Bounds on the magnetization of the Hubbard model on the sawtooth chain at n = 5/8

Spin-½ electrons move on an infinite one-dimensional lattice with sites A and B in each cell. Each cell's bonds, with the far end's cell offset in brackets, are of two types:
  α (base): A–A(1), with t = 1
  β (teeth): A–B, B–A(1), with t = 0.7
Coordination numbers are 4 for A, and 2 for B.

  H = −Σ_bonds t T_ij + Σ_sites U d_i,

with T_ij = Σ_σ (c†_iσ c_jσ + h.c.), n_i = n_i↑ + n_i↓ and d_i = n_i↑ n_i↓. Here U = 3. There are n = 5/8 electrons per site, or 5/4 per cell. Let m be twice the total Sᶻ per site, and e(m) the lowest energy per site at that m. How large can m be in a ground state, with and without a field term −b m?

Bounds are rounded outwards (lower ones down, upper ones up), and the lines' intercepts down. Percentages come from the printed numbers, and the percentage of saturation is rounded up.

Lower bounds come from Anderson's argument. In a symmetry-averaged state equivalent terms have equal means, so one cell of H − μ Σ n_i − 2bSᶻ has the same mean as any cluster operator h with the same total coefficient for each type of term. That mean is at least the lowest level of h over all particle numbers. The coefficients are optimized on the sites A0 B0 A1 A2, and then on A0 B0 A1 B1 A2 B2 A3, there with T_ij and S_i·S_j allowed on further pairs (S_i the spin at i), in 2 s a point. Sites are named by position, so B1 is site B of cell 1. Upper bounds are from matrix-product states of bond dimension up to 56. The gap between the two is given relative to the energy 0.9005 that the lowest trial state gains over uncorrelated sites, filled at random so as to minimize just the on-site terms. These have energy 0.

At m = 1/8, with sites numbered from 1 as listed, the coefficients on four sites, at μ = −0.06 and b = 0.4, round to
  h = −0.45 T_13 − 0.55 T_34 − 0.48 T_12 − 0.92 T_23 + 0.69 d_1 + 2.05 d_3 + 0.26 d_4 + 3 d_2 − 0.08 n_1 + 0.09 n_3 + 0.05 n_4 + 0.06 n_2 − 0.34 Sᶻ_1 − 0.61 Sᶻ_3 + 0.15 Sᶻ_4 − 0.8 Sᶻ_2.
With 0, 1, 2, … electrons the lowest levels are about 0.00, −1.60, −2.236, −2.234, −2.07, −1.45, −0.10, 2.21, 6.24. The proved minimum gives e ≥ [−2.2363 − 0.06 × 1.25 + 0.4 × 0.25]/2 ≥ −1.1057. A separate certificate, not shown, has less rounded coefficients, and its own minimum over all particle numbers gives −1.1044.

At m = 1/2, the coefficients on four sites, at μ = −0.49 and b = 1.29, round to
  h = −0.69 T_13 − 0.31 T_34 − 0.62 T_12 − 0.78 T_23 + 1.17 d_1 + 1.84 d_3 − 0.01 d_4 + 3 d_2 + 0.09 n_1 + 0.23 n_3 + 0.17 n_4 + 0.49 n_2 − 1.15 Sᶻ_1 − 1.3 Sᶻ_3 − 0.13 Sᶻ_4 − 2.58 Sᶻ_2.
The levels are about 0.00, −1.99, −2.075, −2.076, −1.96, −1.42, −0.18, 2.87, 7.96. The proved minimum gives e ≥ [−2.0757 − 0.49 × 1.25 + 1.29]/2 = −0.6991. A separate certificate with less rounded coefficients gives −0.6978.

The table's other lower bounds, including all those on 7 sites, come from separate certificates that are not shown. Unless stated otherwise, what follows uses the better lower bound in each row. Full polarization is m = 5/8. Each certificate holds at every m, as a line of slope b below e(m).
m | lower bound, 4 sites | lower bound, 7 sites | upper bound | gap | the better bound's line
0 | −1.1262 | −0.9450 | −0.9005 | 4.9% | −0.945
1/8 | −1.1044 | −0.9278 | −0.8877 | 4.5% | −0.9687 + 0.327m
1/4 | −1.0052 | −0.8780 | −0.8476 | 3.4% | −0.9953 + 0.469m
3/8 | −0.8569 | −0.8070 | −0.7788 | 3.1% | −1.1273 + 0.854m
1/2 | −0.6978 | −0.6593 | −0.6427 | 1.8% | −1.2678 + 1.217m
5/8 | −0.5329 | −0.5041 | −0.4969 | 0.80% | –
At full polarization any large enough b will do, so no line is listed.

Without a field, no line may lie above a trial energy at the ground state's m. Here the state with m = 0 reaches −0.9005, so m ≤ (−0.9005 + 0.9953)/0.469 ≤ 0.21. That is 34% of saturation at most. By convexity and spin reversal e(0) is the minimum, so full polarization costs at least −0.5041 + 0.9005 = 0.3964 and at most −0.4969 + 0.9450 = 0.4481 per site. To beat the state with m = 1/2, saturation needs b ≥ (−0.5041 + 0.6427)/0.125 ≥ 1.108.

In a field, m minimizes e − bm. A line a + sm and a trial value Φ of e − bm then require a + (s − b)m ≤ Φ.
  At b = 0.2 the state with m = 1/8 reaches −0.9127, so m ≤ (−0.9127 + 0.9953)/(0.469 − 0.2) ≤ 0.31.
  At b = 0.5 the state with m = 1/4 reaches −0.9726, so m ≥ (−0.9726 + 0.9450)/(0 − 0.5) ≥ 0.05 and m ≤ (−0.9726 + 1.2678)/(1.217 − 0.5) ≤ 0.42.
  At b = 0.7 the state with m = 3/8 reaches −1.0413, so m ≥ (−1.0413 + 0.9953)/(0.469 − 0.7) ≥ 0.19 and m ≤ (−1.0413 + 1.2678)/(1.217 − 0.7) ≤ 0.44.
  At b = 1 the state with m = 3/8 reaches −1.1538, so m ≥ (−1.1538 + 0.9953)/(0.469 − 1) ≥ 0.29 and m ≤ (−1.1538 + 1.2678)/(1.217 − 1) ≤ 0.53.

Convexity also brackets the field that holds a given m between chords (lower limits under 0.01 are left out):
  m = 1/8: b ≤ (−0.7788 + 0.9278)/0.25 ≤ 0.60
  m = 1/4: b ≥ (−0.8780 + 0.9005)/0.25 ≥ 0.09 and b ≤ (−0.7788 + 0.8780)/0.125 ≤ 0.80
  m = 3/8: b ≥ (−0.8070 + 0.8476)/0.125 ≥ 0.32 and b ≤ (−0.4969 + 0.8070)/0.25 ≤ 1.25
  m = 1/2: b ≥ (−0.6593 + 0.7788)/0.125 ≥ 0.95 and b ≤ (−0.4969 + 0.6593)/0.125 ≤ 1.30